The magnetization curve of a spin-½ Heisenberg strip with four sites, one pentagon and one pendant spin per cell

Each cell n ∈ ℤ has spins aₙ, bₙ, cₙ and dₙ of length ½ (ħ = 1), and

H = H₀ − h Sᶻ_total, with H₀ = Σₙ [0.5 (aₙ·bₙ + aₙ·cₙ + cₙ·bₙ₊₁) + bₙ·aₙ₊₁ + cₙ·dₙ].

Bound M, the ground state's Sᶻ per cell, for h ≥ 0.

Bounds on energies, M and h are rounded outwards (lower ones down, upper ones up). Widths come from the printed bounds.

Let e(h) be the ground-state energy per cell. At h = 0.6, the translates of

K = 0.25 a₁·b₁ + 0.25 a₂·b₂ + 0.5 a₁·c₁ + 0.5 c₁·b₂ + b₁·a₂ + c₁·d₁ − 0.6 aᶻ₂ − 0.6 bᶻ₁ − 0.6 cᶻ₁ − 0.6 dᶻ₁

add up to H. The lowest sectors of K begin at −1.622 for total Sᶻ = −1 (15 states), −1.73378 for 0 (20), −1.73382 for 1 (15) and −1.221 for 2 (6). So e(0.6) ≥ −1.734.

Below, L ≤ e comes in the same way from clusters of up to ten spins, with the best added operator that cancels between translates. These are separate certificates, which are not printed, and L(0.6) = −1.5873 improves on the bound from K. A matrix-product state with ⟨H₀⟩ ≤ ε and magnetization m (both rounded safely) gives e ≤ U = ε − hm, rounded up. Reversing all spins shows that M ≥ 0 for h > 0. A ground state at h is a trial state at h′, so (h′ − h)M ≤ U(h) − L(h′), and the best h′ on each side gives the last column. A cluster certificate proves M = 2 for h > 1.794.

h | ε | m | U | L | proved M
0 | −1.5777 | 0 | −1.5777 | −1.5826 | within ±0.016
0.2 | −1.5777 | 0 | −1.5777 | −1.583 | 0 to 0.024
0.4 | −1.5777 | 0 | −1.5777 | −1.58441 | 0 to 0.048
0.6 | −1.5777 | 0 | −1.5777 | −1.5873 | 0 to 0.38
0.8 | −1.3502 | 0.3333 | −1.6168 | −1.653 | 0.14 to 0.84
1 | −1.0696 | 0.6666 | −1.7362 | −1.786 | 0.41 to 1.07
1.2 | −0.7066 | 1 | −1.9066 | −1.952 | 0.63 to 1.27
1.4 | −0.5049 | 1.1502 | −2.1151 | −2.164 | 0.82 to 1.50
1.6 | 0.0081 | 1.5 | −2.3919 | −2.414 | 1.13 to 1.67
1.8 | 0.875 | 2 | −2.725 | −2.725 | 2

The trial energy −1.5777 exceeds L(0.6) by at most 0.0096, so M ≤ 0.0096/(0.6 − h) below 0.6. For 0 < h ≤ 0.45, this keeps M within 0 to 0.064. The trial state at h = 0 has, averaged over n, ⟨aₙ·bₙ⟩ = −0.107, ⟨aₙ·cₙ⟩ = −0.108, ⟨cₙ·bₙ₊₁⟩ = −0.108, ⟨bₙ·aₙ₊₁⟩ = −0.695 and ⟨cₙ·dₙ⟩ = −0.721.

At h = 0.4, the rows 0 and 0.6 give (−1.5826 + 1.5777)/0.4 ≤ M ≤ (−1.5777 + 1.5873)/0.2. That interval depends on the cluster (a run of sites in the order a₁, b₁, c₁, d₁, a₂, …) as follows.

best of up to three clusters of each length, by the sum of both L | L(0) | L(0.6) | M(0.4) | width, as a part of saturation | time
a₁…b₂ | −1.654 | −1.734 | 0 to 0.79 | 40% | 0.1 s
a₁…c₂ | −1.624 | −1.691 | 0 to 0.57 | 29% | 0.2 s
b₁…a₃ | −1.636 | −1.637 | 0 to 0.30 | 15% | 0.6 s
a₁…a₃ | −1.605 | −1.61 | 0 to 0.17 | 8.5% | 2 s
first table (up to 10 spins) | −1.5826 | −1.5873 | 0 to 0.048 | 2.4% | 7 s

The rounded table can't prove an exactly flat plateau, but it limits how wide one can be. A state of magnetization M has ⟨H₀⟩ ≥ L + hM for every row of the first table. To be a ground state it must lie at or below every trial energy, which is possible only between the fields listed here for chosen values of M.

M | ⟨H₀⟩ ≥ | lowest h | highest h
0 | −1.5826 | 0 | (−1.3502 + 1.5826)/0.3333 ≤ 0.70
1 | −0.752 | (−0.752 + 1.0696)/(1 − 0.6666) ≥ 0.95 | (0.0081 + 0.752)/(1.5 − 1) ≤ 1.53